A particle in a polyiamond of 27 triangles

·· ·· ▼A ▲B ·· ▲C ▼D ▲E ··
▲F ▼G ▲H ▼I ▲J ▼K ▲L ▼M ▲N
▼O ▲P ▼Q ▲R ▼S ▲T ▼U ▲V ··
▲W ▼X ▲Y ▼Z ·· ▼a ·· ·· ··

These equilateral triangles of side 1 are joined along their common edges. Bound the lowest eigenvalue λ₁ of the continuum −∇² with hard walls. Which corners limit the accuracy?

Bounds are rounded outwards (lower ones down, upper ones up), and the tabulated levels μ are rounded down. Gaps come from the printed bounds.

The area is 27√3/4, so Faber–Krahn gives λ₁ ≥ 1.554. Along the three lattice directions, chord lengths ℓ are at most (5, 4, 4) in I and J; (4, 4, 4) in S; (5, 4, 3) in H and K. Each chord costs at least π²/ℓ², |∇ψ|² is 2/3 of the three squared derivatives' sum, and no triangle, listed or not, has a smaller Σ1/ℓ² than the first, so λ₁ ≥ (2π²/3)(1/25 + 1/16 + 1/16) ≥ 1.085.

Crouzeix–Raviart functions are linear on each triangle and match only at edge midpoints. Their lowest level μ obeys μu = 16u − 4s, where s sums u over the other edges of an edge's two triangles. By Collatz–Wielandt, the largest s/u for any positive u on the 31 inner edges bounds μ from below:

edge | u | s | s/u ≤
AB | 13 | 44 | 3.385
BI | 44 | 13 + 65 + 76 = 154 | 3.500
CD | 16 | 43 + 11 = 54 | 3.375
CK | 43 | 16 + 75 + 61 = 152 | 3.535
DE | 11 | 16 + 21 = 37 | 3.364
EM | 21 | 11 + 44 + 19 = 74 | 3.524
FG | 16 | 14 + 42 = 56 | 3.500
FO | 14 | 16 + 31 = 47 | 3.358
GH | 42 | 16 + 65 + 67 = 148 | 3.524
HI | 65 | 44 + 42 + 67 + 76 = 229 | 3.524
HQ | 67 | 42 + 65 + 58 + 71 = 236 | 3.523
IJ | 76 | 44 + 65 + 75 + 85 = 269 | 3.540
JK | 75 | 43 + 76 + 85 + 61 = 265 | 3.534
JS | 85 | 76 + 75 + 78 + 72 = 301 | 3.542
KL | 61 | 43 + 75 + 44 + 54 = 216 | 3.541
LM | 44 | 21 + 61 + 54 + 19 = 155 | 3.523
LU | 54 | 61 + 44 + 55 + 31 = 191 | 3.538
MN | 19 | 21 + 44 = 65 | 3.422
OP | 31 | 14 + 58 + 36 = 108 | 3.484
PQ | 58 | 67 + 31 + 36 + 71 = 205 | 3.535
PX | 36 | 31 + 58 + 17 + 21 = 127 | 3.528
QR | 71 | 67 + 58 + 78 + 48 = 251 | 3.536
RS | 78 | 85 + 71 + 48 + 72 = 276 | 3.539
RZ | 48 | 71 + 78 + 20 = 169 | 3.521
ST | 72 | 85 + 78 + 55 + 36 = 254 | 3.528
TU | 55 | 54 + 72 + 36 + 31 = 193 | 3.510
Ta | 36 | 72 + 55 = 127 | 3.528
UV | 31 | 54 + 55 = 109 | 3.517
WX | 17 | 36 + 21 = 57 | 3.353
XY | 21 | 36 + 17 + 20 = 73 | 3.477
YZ | 20 | 48 + 21 = 69 | 3.450

So μ ≥ 16 − 4×301/85 = 156/85, from JS. Liu's bound 1/λ₁ ≤ 1/μ + (0.1893h)² allows for what such functions miss on triangles of side h. With h = 1 it gives λ₁ ≥ 1.722. From above, take a continuous piecewise linear ψ with these values on the lattice with h = 1/2, where dots lie on the wall:

         ·   ·   ·       ·   ·   ·
           ·   1   ·   ·   3   2   ·
     ·   ·   ·   5   ·   6   6   3   ·
   ·   5   9  12  13  12  10   6   2   ·
 ·   5  12  17  18  16  13   8   ·   ·   ·
   ·   8  15  18  15  11   8   3   ·
     ·   9  13  10   ·   4   ·   ·   ·
   ·   3   6   6   ·   ·   ·
 ·   ·   ·   ·   ·       ·

With Σψ² = 3573 and Σψψ′ = 8936 over neighbouring pairs, λ₁ ≤ 32(10719 − 8936)/(10719 + 8936) ≤ 2.903. On finer meshes, the same two methods give:

h | edges | μ | lower | upper | gap/upper | time
1/2 | 143 | 2.254 | 2.209 | 2.895 | 24% | 9 ms
1/4 | 610 | 2.411 | 2.398 | 2.659 | 9.8% | 20 ms
1/8 | 2516 | 2.4767 | 2.473 | 2.577 | 4.0% | 40 ms
1/16 | 10216 | 2.504 | 2.503 | 2.546 | 1.7% | 0.5 s (also bounding λ₂ to λ₅)

The finest mesh also proves λ₂ ≥ ρ = 3.99. For a normalized trial state u of energy Λ < ρ and a field σ with div σ = −Λu, let η² = ∫|σ − ∇u|². Lehmann–Goerisch gives 1/λ₁ ≤ 1/Λ + ρη²/(Λ²(ρ − Λ)).

degree | triangles | η² | lower | upper Λ | gap/upper | time
2 | 108 | 0.081 | 2.37 | 2.59 | 8.5% | 20 ms
4 | 108 | 0.0211 | 2.480 | 2.5375 | 2.3% | 30 ms
2 | 244, graded | 0.011 | 2.504 | 2.534 | 1.2% | 20 ms
4 | 380, graded | 9.9×10⁻⁵ | 2.52422 | 2.524497 | 0.011% | 60 ms

At a corner of angle θ, ψ grows as r to the power 180°/θ. With degree 4 and no grading, the small triangles that touch singular corners hold these shares of η²:

corner shared by | angle | exponent | share
RSTZa | 300° | 3/5 | 35.5%
BCIJK | 300° | 3/5 | 32.6%
ABGHI | 300° | 3/5 | 17.7%
LMNUV | 300° | 3/5 | 10.3%
OPWX | 240° | 3/4 | 1.8%
TUVa | 240° | 3/4 | 1.7%
the other six together | – | – | 0.1%

The rest of the mesh holds 0.3%.